Closed-walk bounds for the Γ-matrix Kitaev model on a 1/3-depleted simple cubic lattice, K = (3, 1, 2)

Spins 3/2, each with five anticommuting Hermitian matrices Γ that square to 1, sit on an infinite simple cubic lattice with 1/3 of its sites removed. Its 3D cell has four sites (A1, A2, B1, B2), and B1(−1,0,0) is B1 shifted by (−1,0,0) cells. Each cell's eight bonds form three symmetry classes:
class 1, K₁ = 3: A1–B1, A1–B1(−1,0,0), A2–B2, A2–B2(−1,0,0) (making chains)
class 2, K₂ = 1: B1–B2, B1–B2(−1,0,0) (making chains)
class 3, K₃ = 2: A1–A2(0,0,−1), A1–A2(0,−1,−1) (making chains)
A site uses a different Γ for each of its bonds in H = Σ K ΓᵢΓⱼ. Bound the ground-state energy per site, e, without assuming a flux sector.

Bounds are rounded outwards (lower ones down, upper ones up), and any percentage after “over” down. Gaps come from the printed bounds.

Kitaev's mapping turns H into free Majorana fermions with conserved bond signs uᵢⱼ = −uⱼᵢ = ±1. For the best signs, e = −⟨|ε|⟩/2, averaged over the eigenvalues ε of Mᵢⱼ = iKuᵢⱼ. Row sums show |ε| ≤ 10. The moments μₙ = ⟨εⁿ⟩ count closed walks, and odd loops cancel against their reverses. Let w₁, w₂, w₃ be the mean product of iu around these loops, from −1 (π flux) to 1:
w₁: A2–B2–B1–B2(−1,0,0), two squares a cell
w₂: A1–B1–A1(1,0,0)–A2(1,0,−1)–B2(0,0,−1)–A2(0,0,−1), two hexagons a cell
w₃: A1–B1–B2–A2–B2(−1,0,0)–B1(−1,0,0), two hexagons a cell
With ΣK² = 26 at A1 and 20 at B1,
  μ₂ = 23
  μ₄ = 897 + 36w₁
  μ₆ = 41042 + 3564w₁ + 1944w₂ + 486w₃
  μ₈ = 2034877 + 277920w₁ + 259200w₂ + 61560w₃ + 27864v
where −1 ≤ v ≤ 1 averages the 14 further loops a cell that 8 steps can trace.

Cauchy–Schwarz gives e ≥ −√μ₂/2 ≥ −2.3980. An even polynomial that touches t = |ε| from above at 3 and 7 uses more:
  53361 + 9223t² − 137t⁴ + t⁶ − 42000t = (t − 3)²(t − 7)²(121 + 20t + t²) ≥ 0.
Averaging gives 42000⟨|ε|⟩ ≤ 183643 − 1368w₁ + 1944w₂ + 486w₃, which is at most 187441, at w₁ = −1, w₂ = 1 and w₃ = 1. So e ≥ −187441/84000 > −2.2315.

For a trial sector, take u = 1 along each bond as listed, but −1 on A1–B1, A2–B2(−1,0,0) and A1–A2(0,−1,−1), repeated in every cell. Then w₁ = −1, w₂ = 1 and w₃ = 1, and this sector has μ₄ = 861 and μ₆ = 39908. Hölder's inequality gives e ≤ −√(μ₂³/μ₄)/2 ≤ −1.8795, and polynomials under |ε| of degree 8, 12 and 32 give −2.0805, −2.1322 and −2.1753. An uncertified band sum is −2.1802.

Any even polynomial above |ε| on [0, 10] bounds e from below once every loop is given its worst flux. A linear program picks one of each degree, and Sturm's theorem checks it. The last two columns describe the uncertified optimum, and like the gap they use the loop relations.
degree | loop types | e ≥ | with loop relations | relative gap to −2.1753 | touches at t | w₁, w₂, w₃
2 | 0 | −2.3980 | −2.3980 | 10% | 4.8 | –
4 | 1 | −2.3121 | −2.3121 | 6.3% | 4.3, 10.0 | −1
6 | 3 | −2.2298 | −2.2298 | 2.5% | 3.3, 7.1 | −1, 1, 1
8 | 7 | −2.2213 | −2.2188 | 2.0% | 3.0, 6.7, 10.0 | −1, 1, 1
10 | 28 | −2.2084 | −2.1993 | 1.1% | 2.4, 5.4, 7.7 | −1, 1, 1
12 | 95 | −2.2084 | −2.1960 | 0.95% | 2.3, 5.1, 7.6, 10.0 | −1, 1, 1
The 2852 loop relations at degree 12 are among the linear inequalities that follow when two loops' signs fix that of a third.

The best lower bound is the table's entry for degree 12 with loop relations, from a separate polynomial that isn't printed. So −2.1960 ≤ e ≤ −2.1753. At degree 12 with the loop relations, w₁ ≥ −0.12 would force e ≥ −2.1751, so over 56% of those squares have π flux; and w₂ ≤ −0.03 would force e ≥ −2.1750, so over 48% of those hexagons have zero flux; and w₃ ≤ −0.02 would force e ≥ −2.1750, so over 49% of those hexagons have zero flux. The 0.0207 between the bounds is too wide for this energy argument to fix the sign of w₂ or w₃.